Lehmann's bounds on three ³Σ⁺ levels of Li₃H⁸⁺ (line with spacings R, 3R/2 and R, R = 1 bohr)

Two electrons move in the continuum around fixed nuclei: Li(1), Li(2), Li(3) and H lie on a line in that order, with spacings R, 3R/2 and R, where R = 1. In atomic units Ĥ = h₁ + h₂ + 1/r₁₂, with h = −∇²/2 − 3/r_Li(1) − 3/r_Li(2) − 3/r_Li(3) − 1/r_H. Energies omit the nuclear repulsion, 3/1 + 9/1 + 9/1.5 + 3/2.5 + 9/2.5 + 3/3.5 ≈ 23.657. The point group is C∞v, of whose rotations about the z axis only multiples of 45° are used to sort the states. In the sector ³Σ⁺ (totally symmetric), the levels are E₀ ≤ E₁ ≤ …, with each multiplet counted once. Enclose the lowest few together.

Energy bounds are rounded outwards (lower ones and ρ down, upper ones up), and certified gaps are rounded up. Heights above E₀ and their percentages come from the printed bounds.

The states of h below −2.36 are counted by the eigenvalues above 1 of its Birman–Schwinger kernel. Expanding that in 2024 Sturmians, with a bound on the rest, shows that eigenvalue number 27 is at most 0.992, so there are only 26: 10×σ + 5×π + 2×δ + φ. Gaussian orbitals |i⟩ approximate those, and 3×σ + 2×π more allow for correlation. Bounds on their residuals prove h ≥ Σ eᵢ|i⟩⟨i| − 2.36(1 − P), where P projects on all 33. These are the main ones used below, with their radius about the centre of charge, their mean inverse distance from each kind of centre (which shows where they sit) and their e:

orbital | √⟨r²⟩ | ⟨1/r_Li(1)⟩ | ⟨1/r_Li(2)⟩ | ⟨1/r_Li(3)⟩ | ⟨1/r_H⟩ | e
1σ | 0.922 | 1.57 | 2.54 | 0.61 | 0.37 | −10.224
2σ | 1.22 | 0.79 | 0.77 | 2.59 | 0.86 | −8.762
3σ | 1.28 | 2.19 | 1.63 | 0.94 | 0.45 | −8.149
4σ | 1.5 | 0.61 | 1.03 | 1.02 | 0.90 | −5.003
5σ | 1.9 | 0.55 | 0.68 | 0.84 | 0.80 | −4.454
6σ | 1.8 | 0.80 | 0.76 | 0.87 | 0.65 | −3.962
7σ | 2.3 | 0.91 | 0.69 | 0.41 | 0.36 | −3.680

Without repulsion a configuration has its bare energy, the sum of its e. A state with an electron outside P is only known to lie above −10.224 − 2.36 = −12.584, a ceiling on every bound from these orbitals. Bazley's projection restores part of the repulsion: by Cauchy–Schwarz, 1/r₁₂ is at least the operator that is (Q r₁₂ Q)⁻¹ on a set Q of configurations and 0 elsewhere, so that replacement lowers every level.

Alone in Q, a configuration is lifted by 1/⟨r₁₂⟩, which is less than its true ⟨1/r₁₂⟩, while the others stay at their bare energies. The lowest few are:

sector | configuration | bare | ⟨r₁₂⟩ | bare + 1/⟨r₁₂⟩ | ⟨1/r₁₂⟩
³Σ⁺ | 1σ 2σ | −10.224 − 8.762 = −18.986 | 1.779 | −18.42 | 0.639
³Σ⁺ | 1σ 3σ | −10.224 − 8.149 = −18.373 | 1.270 | −17.59 | 0.905
³Σ⁺ | 2σ 3σ | −8.762 − 8.149 = −16.911 | 2.196 | −16.46 | 0.528
³Σ⁺ | 1σ 4σ | −10.224 − 5.003 = −15.227 | 1.748 | −14.65 | 0.719
³Σ⁺ | 1σ 5σ | −10.224 − 4.454 = −14.678 | 2.079 | −14.20 | 0.581
³Σ⁺ | 1σ 6σ | −10.224 − 3.962 = −14.186 | 1.896 | −13.66 | 0.681
³Σ⁺ | 1σ 7σ | −10.224 − 3.680 = −13.904 | 1.901 | −13.38 | 0.640

That projection supplies a ρ ≤ Eₙ. Take the lowest n Ritz functions ψ of K correlated Gaussians, with upper bounds λ and residuals r = (Ĥ − λ)ψ. If their matrix of (Ĥ − x)(Ĥ − ρ) has k negative eigenvalues, then at least k levels lie between x and ρ, so Eₙ₋ₖ > x. That is Lehmann's bound. Even with half its kinetic energy, h is certified to stay above −16.9. So with T the electrons' kinetic energy and any s > 0, Ĥ + c ≥ (T + s)/2 for c = 33.8 + s/2. Dividing the product by Ĥ + c gives a weighted bound, in which (ρ + c)μ takes the place of ‖r‖² when x is near λ, for a certified μ ≥ 2⟨r|(T + s)⁻¹|r⟩. For comparison, "one by one" estimates the gap from applying that to single functions from the top down, each taking as its ρ the better of the result for the level above and Bazley's bound on it.

³Σ⁺ has 13·12/2 (σ⊗σ) + 7·6/2 (π⊗π) + 2·1/2 (δ⊗δ) = 100 configurations. With Q made from the lowest orbitals:

orbitals | size of Q | E₀ ≥ | E₁ ≥ | E₂ ≥ | E₃ ≥
2 | 1 | −18.424 | −18.373 | −16.911 | −15.227
3 | 3 | −18.402 | −17.557 | −16.425 | −15.227
7 | 10 | −18.391 | −17.540 | −16.406 | −14.633
11 | 22 | −18.388 | −17.524 | −16.397 | −14.618
18 | 34 | −18.387 | −17.520 | −16.395 | −14.600
26 | 56 | −18.386 | −17.518 | −16.393 | −14.598
29 | 71 | −18.385 | −17.514 | −16.391 | −14.591
33 | 100 | −18.383 | −17.504 | −16.388 | −14.584

Take n = 3, ρ = −14.584, s = 10 and c = 38.8. In brackets is each Ritz value's gap to its weighted lower bound, with both rounded outwards:

K | λ₀ | λ₁ | λ₂ | seconds
12 | −18.197 (2.932) | −17.160 (3.217) | −16.173 (2.965) | 0.7
24 | −18.325 (0.422) | −17.365 (1.077) | −16.306 (0.949) | 1.3
48 | −18.351 (0.105) | −17.428 (0.211) | −16.343 (0.288) | 3.3
96 | −18.358 (0.017) | −17.439 (0.033) | −16.352 (0.049) | 9.9
192 | −18.3596 (0.0019) | −17.4411 (0.0034) | −16.3543 (0.0059) | 34
384 | −18.35972 (0.00025) | −17.44128 (0.00039) | −16.35454 (0.00076) | 120

At K = 384, the certified gaps compare with the estimates from the matrix's diagonal alone:

level | ‖r‖²/(ρ − λ) | unweighted gap | μ(ρ + c)/(ρ − λ) | weighted gap | one by one
E₀ | 1.04/3.77572 ≈ 0.28 | 0.28 | 3.68×10⁻⁵·24.216/3.77572 ≈ 0.00024 | 0.00025 | 0.00086
E₁ | 1.12/2.85728 ≈ 0.39 | 0.40 | 4.46×10⁻⁵·24.216/2.85728 ≈ 0.00038 | 0.00039 | 0.00092
E₂ | 1.18/1.77054 ≈ 0.67 | 0.67 | 5.51×10⁻⁵·24.216/1.77054 ≈ 0.00075 | 0.00076 | 0.00075

level | leading configurations (uncertified) | best enclosure | height above E₀
E₀ | 1σ 2σ 97% | [−18.35997, −18.35972] | —
E₁ | 1σ 3σ 97% | [−17.44167, −17.44128] | [0.91805, 0.91869] (±0.035%)
E₂ | 2σ 3σ 99% | [−16.35530, −16.35454] | [2.00442, 2.00543] (±0.025%)